Frustrating spins 1/2 on a polyhedron of 10 triangles and 2 pentagons

All 10 sites have spin s = 1/2. H = Σ J Sᵢ·Sⱼ over 20 bonds:
J = 1 on 1–7, 1–8, 2–3, 2–4, 3–5, 3–6, 4–5, 4–10, 6–7, 7–9, 8–9, 8–10
J = x on 1–2, 3–4, 5–6, 5–9, 5–10, 6–9, 7–8, 9–10
As x rises from 0, bound the first point x* at which the ground state's total spin changes.

Bounds are rounded outwards (lower ones down, upper ones up), and the intercepts and slopes of the states' lines are rounded up. Percentages come from the printed bounds.

Write H = A + xB. For x ≤ 0, Lieb–Mattis applies to the sublattices {1,2,5,6,9,10} and {3,4,7,8}, of spins 6×1/2 = 3 and 4×1/2 = 2, so S = 1. Let E be the lowest energy with S = 1, and F that of the other 5 sectors. Certified diagonalization (<0.1 s) gives, at x = 0:
S | multiplets | energy ≥ | slope ⟨B⟩ ≤
0 | 42 | −4.246 | 0.239
1 | 90 | −4.807 | 1.500
2 | 75 | −3.564 | 1.612
3 | 35 | −1.809 | 1.726
4 | 9 | 0.499 | 2.001
The one sector left out has energy ≥ 2.999.

Split B into solvable pieces, with S(…) summing spins:
  0.5 S(5,9)·S(6,10) ≥ −0.5×1×(1 + 1) = −1
  0.25 S(5,6,9)² ≥ 0.25×(1/2)×(3/2) = 0.1875; likewise S(5,9,10)²
  S₁·S₂ ≥ −(1/2)×(1/2 + 1) = −0.75
  S₃·S₄ ≥ −(1/2)×(1/2 + 1) = −0.75; likewise S₇·S₈
Pairs in several pieces get their full J: 2×0.5 = 1 on 5–6, 5–9 (and pairs equivalent by symmetry). Subtract the squares' s(s+1) terms, 1.5×0.75 = 1.125. So B ≥ −1 + 2×0.1875 − 0.75 − 2×0.75 − 1.125 = −4. By Weyl, F ≥ −4.246 − 4x while E's state at x = 0 gives E ≤ −4.806 + 1.5x, so x* ≥ 0.56/5.5 ≥ 0.101.

E and F are concave, so they lie above their chords and below their states' lines ⟨A⟩ + x⟨B⟩. The spin holds while one of E's lines is under F's chords, and has changed once one of F's lines is under E's chords. A coarse scan first finds the spin changed at x = 0.5, so start there.
x = 0.5: E ≥ −4.189 with line −4.604 + 0.832x, and F ≥ −4.282 (S = 0) with line −4.027 − 0.508x.
  −4.604 + 0.832x minus F's chord is −0.358 at 0 and 0.094 at 0.5, so x* ≥ 0.5×0.358/0.452 ≥ 0.396.
  −4.027 − 0.508x minus E's chord is 0.78 at 0 and −0.092 at 0.5, so x* ≤ 0.5×0.78/0.872 ≤ 0.448.
x = 0.42: E ≥ −4.263 with line −4.684 + 1.006x, and F ≥ −4.249 (S = 0) with line −4.108 − 0.334x.
  [0, 0.42] is safe: at worst, at 0.42, −4.261 < −4.249.
  −4.684 + 1.006x minus F's chord is −0.01248 at 0.42 and 0.101 at 0.5, so x* ≥ 0.42 + 0.08×0.01248/0.11348 ≥ 0.4287.
  −4.108 − 0.334x minus E's chord is 0.01472 at 0.42 and −0.086 at 0.5, so x* ≤ 0.42 + 0.08×0.01472/0.10072 ≤ 0.4317.
x = 0.433: E ≥ −4.2494 with line −4.6734 + 0.9794x, and F ≥ −4.253 (S = 0) with line −4.0968 − 0.3606x.
  −4.6734 + 0.9794x minus F's chord is −0.013052 at 0.42 and 0.0036802 at 0.433, so x* ≥ 0.42 + 0.013×0.013052/0.0167322 ≥ 0.4301.
  −4.0968 − 0.3606x minus E's chord is 0.014748 at 0.42 and −0.0035398 at 0.433, so x* ≤ 0.42 + 0.013×0.014748/0.0182878 ≤ 0.4305.

So 0.4301 ≤ x* ≤ 0.4305. The width is 0.093% of the lower end, and Weyl's bound reached 23% of that end. To first order in x, S = 0 would cross at (−4.246 + 4.807)/(1.5 − 0.239) ≈ 0.445. Classical spins start to cant near 0.211. Further diagonalization finds a ground state with S = 0 at x = 0.432, 0.5, 1, 1.5, 2, 3, 5 and 10.